Temple's bound by hand for the lowest Pᵉ level of charges −1, −2, +4 with masses 5, 1, ∞

Particles 1, 2 and 3 have charges −1, −2, +4 and masses 5, 1, ∞, and move in continuous space. With ħ = 1,
H = p₁²/10 + p₂²/2 − 4/r₁ − 8/r₂ + 2/r₁₂,
where r₁ and r₂ are measured from particle 3.
The Pᵉ sector has L = 1 and even parity. It has no s orbitals, so its continuum starts at E∞ = −10, the 2p energy of the pair (1, 3). Enclose its lowest level E₁ with a single exponential, relative to the binding energy B = E∞ − E₁.

Bounds are rounded outwards (lower ones down, upper ones up). Gaps and the final percentages come from the printed numbers.

The next level. Removing the positive term 2/r₁₂ lowers the first levels to −18 (2p2p), −122/9 (2p3p) and −112/9 (3p2p). On 2p2p and 2p3p, r₁₂ has the matrix D ≈ [0.6804, −0.2087; −0.2087, 1.588], and by Cauchy–Schwarz 1/r₁₂ is at least the operator that is D⁻¹ on them and 0 elsewhere (Bazley's projection). Adding 2D⁻¹ to their energies gives [−14.937, 0.403; 0.403, −12.243], with eigenvalues −14.996 and −12.184. 3p2p and the higher states stay put, so, rounding down, E₂ ≥ −12.45. With no level in between, (H − E₁)(H + 12.45) ≥ 0, which is Temple's E₁ ≥ ⟨H⟩ − σ²/(−12.45 − ⟨H⟩) for a state with ⟨H⟩ < −12.45 and variance σ².

An uncorrelated function. Take φ = A exp(−10r₁ − 3.2r₂), with wⱼ = xⱼ + iyⱼ, A = w₁z₂ − z₁w₂ and θᵢ the angle at particle i:
Hφ/φ = −15.12 − 1.6/r₂ + 2/r₁₂.
Here ⟨1/r₂⟩ = 1.6 and ⟨1/r₁₂⟩ ≈ 1.47562, so ⟨H⟩ ≈ −15.12000 − 2.56000 + 2.95124 = −14.72876, which rounds up to −14.7287. Also ⟨1/r₁₂²⟩ ≈ 2.78867, ⟨1/r₂²⟩ = 256/75 and ⟨1/(r₂r₁₂)⟩ ≈ 2.93642. The covariances of 1/r₂ and 1/r₁₂ are
[0.85333, 0.57543; 0.57543, 0.61122].
Weighted by the coefficients in Hφ/φ, the diagonal gives 2.185 + 2.445 and the cross terms −3.683, so σ² ≈ 0.947. Subtracting 0.947/2.2787 gives −15.145 ≤ E₁ ≤ −14.7287.

A correlated function. Take φ = A exp(−10r₁ − 3.8r₂ + 0.5r₁₂):
Hφ/φ = −17.37 − 0.4/r₂ + 0.8/r₁₂ + cos θ₁ + 1.9 cos θ₂.
Here ⟨1/r₂⟩ ≈ 1.670660, ⟨1/r₁₂⟩ ≈ 1.492986, ⟨cos θ₁⟩ ≈ 0.3485971 and ⟨cos θ₂⟩ ≈ 0.9173608, so ⟨H⟩ ≈ −17.370000 − 0.668264 + 1.194389 + 0.348597 + 1.742986 = −14.752292, which rounds up to −14.75229. The covariances of 1/r₂, 1/r₁₂, cos θ₁ and cos θ₂ are
[0.956, 0.596, 0.119, −0.0764; 0.596, 0.605, −0.0207, −0.0545; 0.119, −0.0207, 0.176, −0.0109; −0.0764, −0.0545, −0.0109, 0.0165].
Weighted by the coefficients in Hφ/φ, the diagonal gives 0.153 + 0.387 + 0.176 + 0.060 and the cross terms −0.601, so σ² ≈ 0.175. Subtracting 0.175/2.30229 gives −14.8284 ≤ E₁ ≤ −14.75229.

For scale, a separate calculation with 126 Hylleraas terms gives −14.767517 ≤ E₁ ≤ −14.767501, whose upper end gives B ≈ 4.77. These are several choices of exp(−αr₁ − βr₂ + γr₁₂), some tuned on a coarse grid:
choice | α, β, γ | E₁ ≤ | σ² | E₁ ≥ | gap/B
hydrogenic | 10, 4, 0 | −14.4407 | 3.404 | −16.16 | 0.36
tuned for ⟨H⟩ at γ = 0 | 9.8, 3.2, 0 | −14.7329 | 0.956 | −15.152 | 0.088
tuned for Temple at γ = 0 | 10, 3.2, 0 | −14.7287 | 0.947 | −15.145 | 0.087
tuned for ⟨H⟩ | 9.8, 3.6, 0.4 | −14.7593 | 0.230 | −14.8589 | 0.021
tuned for Temple | 10, 3.8, 0.5 | −14.75229 | 0.175 | −14.8284 | 0.016
exact cusps | 10, 4, 5/6 | −14.72888 | 0.5355 | −14.9639 | 0.049

One more term, ψ = (1 + t f) A exp(−10r₁ − 3.8r₂ + 0.5r₁₂), with t chosen for the lower bound:
f | t | E₁ ≤ | σ² | E₁ ≥ | gap/B
r₁₂² | −0.038 | −14.7452 | 0.181 | −14.8241 | 0.017
r₁r₂ cos θ₃ | 0.22 | −14.7564 | 0.121 | −14.8089 | 0.011
(r₁ − r₂)² | 0.063 | −14.7574 | 0.1504 | −14.8226 | 0.014
r₂² | 0.091 | −14.7584 | 0.1488 | −14.8229 | 0.014
The table leaves out f = r₁₂, r₁r₂, r₁, r₂ and (r₁₂ − r₂), each of which removes under 3% of the lower bound's error. For f = r₁r₂ cos θ₃, in Lehmann's form, E₁ ≥ −12.45 + ‖(H + 12.45)ψ‖²/⟨ψ|H + 12.45|ψ⟩ ≈ −12.45 − (5.4756 − 0.43266t + 0.77484t²)/(2.3023 − 0.0068440t − 0.082007t²), which at t = 0.22 is at least −14.8089.

Measured from −14.767501, that function's upper bound is 0.23% of B higher and its lower bound 0.87% lower, against 68% without repulsion. Bazley's small matrix itself gives E₁ ≥ −15.00, which is 4.9% lower.